Relaxation rate of a birth–death process with stimulated and spontaneous emission

A count n = 0, 1, 2, … rises by one at rate b(n) = 0.25n(n − 1) + 6(n + 1) (pairwise autocatalysis + stimulated and spontaneous emission) and falls by one at rate d(n) = 0.05n(n − 1)(n − 2) + 0.25n(n + 2) (three-body loss + recombination with an excess partner). Bound the generator's gap Δ, with no cut-off on n.

Bounds are rounded outwards (lower ones down, upper ones up), and the constant B in Hardy's inequality is rounded up. Percentages come from the printed bounds.

For any observable f, the differences f(n+1) − f(n) decay under a tridiagonal matrix whose row n is −d(n), a(n) = b(n) + d(n+1), −b(n+1). Constants drop out, so its lowest level is Δ. A positive trial vector with successive ratios v(n) gives Chen's Barta-type bound Δ ≥ inf κ(n), κ = a(n) − d(n)/v(n−1) − b(n+1)v(n).
With v = 1, κ = 0.15n² − 0.15n − 5.25, and runs −5.25, −5.25, −4.95, −4.35, −3.45, −2.25, …. Its least value is at n = 0, and gives no bound.

From π(n+1)/π(n) = b(n)/d(n+1), the equilibrium π runs 5.6×10⁻⁶, 0.000045, 0.00027, 0.0012, 0.0043, 0.012, 0.028, 0.052, 0.083, 0.113, 0.133, 0.139, 0.128, 0.105, 0.078, 0.053, 0.033, 0.019, 0.0098, 0.0048, 0.0022, …, with median 11. Hardy's inequality gives Δ ≥ 1/(4B), where B is the largest product of a tail's probability and the resistance Σ1/(πb) between it and the median. From the unrounded π, the largest on each side are 5.57×10⁻⁶ × 32033 for n ≤ 0 and 0.201 × 0.220 for n ≥ 14. So Δ ≥ 1/(4 × 0.179) ≥ 1.39.

To force κ ≥ x, take p(n) = b(n+1)v(n) from the pivots p(n) = a(n) − x − b(n)d(n)/p(n−1):
n | b | d | a | p at x = 5.1, rounded down | at 5.2, up
0 | 6 | 0 | 6.75 | 1.65 | 1.55
1 | 12 | 0.75 | 14 | 3.44 | 3
2 | 18.5 | 2 | 22.55 | 6.69 | 5.02
3 | 25.5 | 4.05 | 32.7 | 12.1 | 6.93
4 | 33 | 7.2 | 44.75 | 20 | 5.27
5 | 41 | 11.75 | 59 | 29.8 | −37.6
6 | 49.5 | 18 | 75.75 | 40.7 | –
7 | 58.5 | 26.25 | 95.3 | 52.4 | –
8 | 68 | 36.8 | 117.95 | 65 | –
9 | 78 | 49.95 | 144 | 78.9 | –
10 | 88.5 | 66 | 173.75 | 94.6 | –
11 | 99.5 | 85.25 | 207.5 | 112 | –
12 | 111 | 108 | 245.55 | – | –
As p(11) ≥ b(12), continue with v = 1. Then κ(12 + j) − 5.1 ≥ 0.15j² + 3.45j + 9.45 ≥ 0, so Δ ≥ 5.1. The pivot −37.6 shows that a finite block has a level at or below 5.2, so Δ ≤ 5.2.

The same two tests, with x optimized:
pivots kept | tail v | Δ ≥ | Δ ≤ | width over the best upper bound | seconds
3 | 1 | none | 5.37 | – | 0.05
6 | 1 | none | 5.189 | – | 0.04
9 | 1 | 1.52 | 5.1673 | 71% | 0.04
11 | 1 | 4.60 | 5.1627 | 11% | 0.04
14 | 1 | 5.1549 | 5.1593 | 0.085% | 0.04
17 | 1 | 5.15749 | 5.15796 | 0.0091% | 0.04
20 | 1 | 5.15766 | 5.15770 | <0.001% | 0.05

So 5.15766 ≤ Δ ≤ 5.15770, a width of under 0.001% of the upper bound. Hardy reaches 27% of that bound. The test function n has ⟨b⟩/Var n ≈ 103/8.33, about 2.40 times that bound (uncertified).